Two-electron density-matrix bounds for singlet isodiazene (H₂NN), (10e, 9o)

The model geometry, chosen for the singlet, is planar C2v, with these bond lengths in Å: N1–N2 1.20; N1–H1, N1–H2 1.05. Angle: H1–N1–H2 111°. H is the Coulomb Hamiltonian of 10 electrons in the 9 natural orbitals of a ¹A₁ CASSCF/cc-pVDZ solution, with 3 inner orbitals (3 a₁) kept full. This finite model is defined by its integrals in double precision, and its lower bounds say nothing about the continuum.

Orbitals (C2v labels; main atomic weights):
1 (b₂): N2 2p
2 (a₁): σ(N–N, N–H); N1 2s 56%, N2 2p 26%
3 (a₁): σ(N1–N2); N1 2p 54%, N2 2p 25%
4 (b₂): σ(N–H); N1 2p 53%, H 1s 45%
5 (b₁): π(N1–N2); N1 2p 70%, N2 2p 30%
6 (b₁): π*(N1–N2); N2 2p 64%, N1 2p 29%
7 (b₂): σ*(N–H); H 1s 51%, N1 2p 38%
8 (a₁): σ*(N–N, N–H); H 1s 50%, N1 2s 35%
9 (a₁): σ*(N1–N2); N1 2p 36%, N2 2p 31%

The determinant Φ with occupations |222220000⟩ lies at −109.9697 hartree. E is H's lowest singlet eigenvalue, in millihartree (mEh) from there, and −E will be called the correlation energy. How closely does each positivity condition bound E, and what does it forbid?

Energy bounds are rounded outwards (lower ones down, upper ones up). The gaps and percentages that follow come from the printed numbers, and are rounded down where marked ≥.

⟨H⟩ is linear in the one- and two-electron density matrices (the moments), so its minimum under conditions that every state obeys is a lower bound, here certified in interval arithmetic. The minimizing moments are called the optimum. With annihilators a, occupations n = a†a and their total N, ⟨B†B⟩ ≥ 0 for any linear combination B of monomials aa (D), a†a† (Q) or a†a (G). For aaa (T1) or a†aa (T2), the three-electron terms cancel in ⟨B†B + BB†⟩ ≥ 0. The moments are spin-invariant, and obey the sum rules ⟨X(N − 10)⟩ = ⟨XS_z⟩ = 0 for X = 1 or a†a. So the 10 electrons form 15 singlet and 30 triplet pairs, and the 8 holes 10 and 18. The 534 distinct moments fill blocks of these sizes.
operators | A₁ | A₂ | B₁ | B₂
D, Q, spin 0 | 19 | 6 | 8 | 12
D, Q, spin 1 | 10 | 6 | 8 | 12
G, spin 0 | 29 | 12 | 16 | 24
G, spin 1 | 29 | 12 | 16 | 24
T1, spin 1/2 | 72 | 48 | 52 | 68
T1, spin 3/2 | 20 | 24 | 18 | 22
T2, spin 1/2 | 220 | 144 | 158 | 207
T2, spin 3/2 | 92 | 72 | 70 | 90

H couples Φ by V = 170 mEh to a function with occupations |222202000⟩ that lies Δ = 1034 above it, so those two alone reach about Δ/2 − √(V² + Δ²/4) = −27. Full CI (1,408 ¹A₁ functions) gives a state Ψ with the leading weights |222220000⟩ 0.937, |222202000⟩ 0.015, |221211001⟩ 0.0064, |122211100⟩ 0.0048, |222020200⟩ 0.0045, |212211010⟩ 0.0041 and occupations 1.988, 1.984, 1.975, 1.975, 1.948, 0.053, 0.030, 0.026, 0.021. Ψ proves E ≤ −134.791 and is numerically exact, so a lower bound's gap to that is its own slack. Among cheaper upper bounds, CISD (73 functions) gives −126.5, CISDT (289 functions) gives −127.9 and CISDTQ (737 functions) gives −134.56.

In the ladder, Pauli caps each spin orbital at one electron. An eigenvalue is the least value of a condition's mean square over B with coefficients of norm 1, and the last column has those below −10⁻⁵ of the next two conditions, at each optimum.
conditions | E ≥ | gap | gap over −E | seconds | eigenvalues
D | −8170 | 8035.209 | 5961% | 0.1 | Q −3.9, G −19
D+Pauli | −5556 | 5421.209 | 4022% | 0.1 | Q −1.0, G −7.3
DQ | −990 | 855.209 | 634% | 0.1 | G −1.7, T1 −0.32
DG | −173.0 | 38.209 | 28% | 0.2 | Q −0.047, T1 −0.039
DQG | −159.3 | 24.509 | 18% | 0.2 | T1 −0.0083, T2 −0.015
DQG+T1 | −143.82 | 9.029 | 6.7% | 0.7 | T2 −0.0044
DQG+T2 | −135.490 | 0.699 | 0.52% | 4.0 | T1 −0.00001
DQG+T1+T2 | −135.490 | 0.699 | 0.52% | 4.6 | –

D alone lets orbital 3 [σ(N1–N2)] hold 4.49 electrons, and Pauli closes 33% of the D gap.

The D+Pauli optimum violates Q, for example on orbital 4 [σ(N–H)]. For B = a†₄↑a†₄↓, B†B = (1−n₄↑)(1−n₄↓) = 1 − n₄↑ − n₄↓ + n₄↑n₄↓ has the mean 0.008 in Ψ, but −0.931 in that optimum. In all, Q closes 84% of the D+Pauli gap. Imposing this inequality alone gives E ≥ −5406, or 3.3% of the gain from Q.

The DQ optimum violates G, for example on orbitals 1 [N2 2p], 5 [π(N1–N2)], 6 [π*(N1–N2)] and 7 [σ*(N–H)]. Take B₁ = a†₆↑a₅↑, B₂ = a†₁↑a₇↑ and B₃ = a†₅↓a₆↓.
rounded mean of | Ψ | DQ
B₁†B₁ = n₅↑(1−n₆↑) = n₅↑ − n₅↑n₆↑ | 0.972 | 0.767
B₂†B₂ = (1−n₁↑)n₇↑ = n₇↑ − n₁↑n₇↑ | 0.005 | 0.153
B₃†B₃ = (1−n₅↓)n₆↓ = n₆↓ − n₅↓n₆↓ | 0.024 | 0.135
B₁†B₂ = a†₅↑a₆↑a†₁↑a₇↑ = −a†₁↑a†₅↑a₇↑a₆↑ | −0.031 | −0.364
B₁†B₃ = a†₅↑a₆↑a†₅↓a₆↓ = a†₅↑a†₅↓a₆↓a₆↑ | −0.124 | −0.372
B₂†B₃ = a†₇↑a₁↑a†₅↓a₆↓ = −a†₅↓a†₇↑a₆↓a₁↑ | 0.007 | −0.007
For B = B₁ + B₂ + B₃, the last column gives ⟨B†B⟩ = 0.767 + 0.153 + 0.135 − 2×0.364 − 2×0.372 − 2×0.007 = −0.431, against 0.705 in Ψ. In all, G closes 97% of the DQ gap. Imposing this 3×3 block alone gives E ≥ −975, or 1.8% of the gain from G. All of G on these 4 orbitals gives E ≥ −891, or 12% of that gain.

The DG optimum violates Q, for example on orbital 1 [N2 2p]. For B = a†₁↑a†₁↓, B†B = (1−n₁↑)(1−n₁↓) = 1 − n₁↑ − n₁↓ + n₁↑n₁↓ has the mean 0.002 in Ψ, but −0.006 in that optimum. In all, Q closes 36% of the DG gap. Imposing this inequality alone gains next to nothing.

The DQG optimum violates T1, for example on orbitals 1 [N2 2p], 4 [σ(N–H)] and 7 [σ*(N–H)]. For B = a₇↑a₄↑a₁↑ (braces are anticommutators), {B†, B} = n₁↑n₄↑n₇↑ + (1−n₁↑)(1−n₄↑)(1−n₇↑) = 1 − n₁↑ − n₄↑ − n₇↑ + n₁↑n₄↑ + n₁↑n₇↑ + n₄↑n₇↑ has the mean 0.002 in Ψ, but −0.003 in that optimum. In all, T1 closes 63% of the DQG gap. Imposing this inequality alone gives E ≥ −159.1, or 1.3% of the gain from T1. All of T1 on these 3 orbitals gives E ≥ −159.1, or 1.3% of that gain.

The DQG optimum violates T2, for example on orbitals 2 [σ(N–N, N–H)], 4 [σ(N–H)], 5 [π(N1–N2)], 6 [π*(N1–N2)] and 8 [σ*(N–N, N–H)]. Take B₁ = a†₅↓a₄↑a₂↓ and B₂ = a†₆↓a₈↓a₄↑.
rounded mean of | Ψ | DQG
{B₁†, B₁} = n₂↓n₄↑(1−n₅↓) + (1−n₂↓)(1−n₄↑)n₅↓ = n₅↓ + n₂↓n₄↑ − n₂↓n₅↓ − n₄↑n₅↓ | 0.0262 | 0.0283
{B₂†, B₂} = n₄↑(1−n₆↓)n₈↓ + (1−n₄↑)n₆↓(1−n₈↓) | 0.0083 | 0.0014
{B₁†, B₂} = −[n₄↑ + (1−n₄↑)]a†₂↓a†₆↓a₈↓a₅↓ = −a†₂↓a†₆↓a₈↓a₅↓ | 0.0086 | 0.0100
In the last column the cross term's size exceeds the Cauchy–Schwarz limit √(0.0283×0.0014) = 0.0063. For B = B₁ − 2B₂, ⟨B†B + BB†⟩ = 0.0283 + 4×0.0014 − 4×0.0100 = −0.0061, against 0.0250 in Ψ. In all, T2 closes 97% of the DQG gap. Imposing this 2×2 block alone gains next to nothing. All of T2 on these 5 orbitals gives E ≥ −158.0, or 5.5% of the gain from T2.

The DQG+T1 optimum violates T2, for example on orbitals 2 [σ(N–N, N–H)], 5 [π(N1–N2)] and 6 [π*(N1–N2)]. Take B₁ = a†₅↓a₆↑a₂↑ and B₂ = a†₂↓a₆↑a₅↑.
rounded mean of | Ψ | DQG+T1
{B₁†, B₁} = n₂↑(1−n₅↓)n₆↑ + (1−n₂↑)n₅↓(1−n₆↑) = n₅↓ − n₂↑n₅↓ + n₂↑n₆↑ − n₅↓n₆↑ | 0.02152 | 0.02204
{B₂†, B₂} = (1−n₂↓)n₅↑n₆↑ + n₂↓(1−n₅↑)(1−n₆↑) | 0.00117 | 0.00070
{B₁†, B₂} = −[n₆↑ + (1−n₆↑)]a†₂↑a†₂↓a₅↓a₅↑ = −a†₂↑a†₂↓a₅↓a₅↑ | −0.00279 | −0.00455
In the last column the cross term's size exceeds the Cauchy–Schwarz limit √(0.02204×0.00070) = 0.00393. For B = B₁ + 4B₂, ⟨B†B + BB†⟩ = 0.02204 + 16×0.00070 − 8×0.00455 = −0.00316, against 0.01792 in Ψ. In all, T2 closes 92% of the DQG+T1 gap. Imposing this 2×2 block alone gains next to nothing. All of T2 on these 3 orbitals gains next to nothing.

The optima's moments, here and above, are uncertified. In this selection, n with no arrow counts both spins, and S is an orbital's spin.
rounded mean of | Ψ | DQG+T1+T2 | DQG+T1 | DQG | DQ
n₁ | 1.988 | 1.987 | 1.979 | 1.976 | 1.519
n₂ | 1.984 | 1.983 | 1.982 | 1.976 | 1.770
n₃ | 1.975 | 1.975 | 1.973 | 1.971 | 1.713
n₄ | 1.975 | 1.974 | 1.969 | 1.968 | 1.793
n₅ | 1.948 | 1.948 | 1.944 | 1.938 | 1.694
n₆ | 0.053 | 0.054 | 0.065 | 0.077 | 0.429
n₇ | 0.030 | 0.031 | 0.033 | 0.034 | 0.377
n₈ | 0.026 | 0.027 | 0.031 | 0.032 | 0.393
n₉ | 0.021 | 0.021 | 0.023 | 0.027 | 0.312
a†₆↑a†₆↓a₅↓a₅↑ | −0.124 | −0.124 | −0.130 | −0.130 | −0.372
a†₇↑a†₇↓a₄↓a₄↑ | −0.068 | −0.069 | −0.076 | −0.080 | −0.212
a†₈↑a†₈↓a₄↓a₄↑ | −0.048 | −0.048 | −0.054 | −0.068 | 0.014
S₅·S₆ | −0.010 | −0.010 | −0.010 | −0.011 | −0.006
S₃·S₉ | −0.007 | −0.007 | −0.007 | −0.008 | −0.027

So −135.490 ≤ E ≤ −134.791. CISD provably holds at least 126.5/159.3 ≥ 79.4% of the correlation energy by DQG, and 126.5/135.490 ≥ 93.3% by DQG+T1+T2.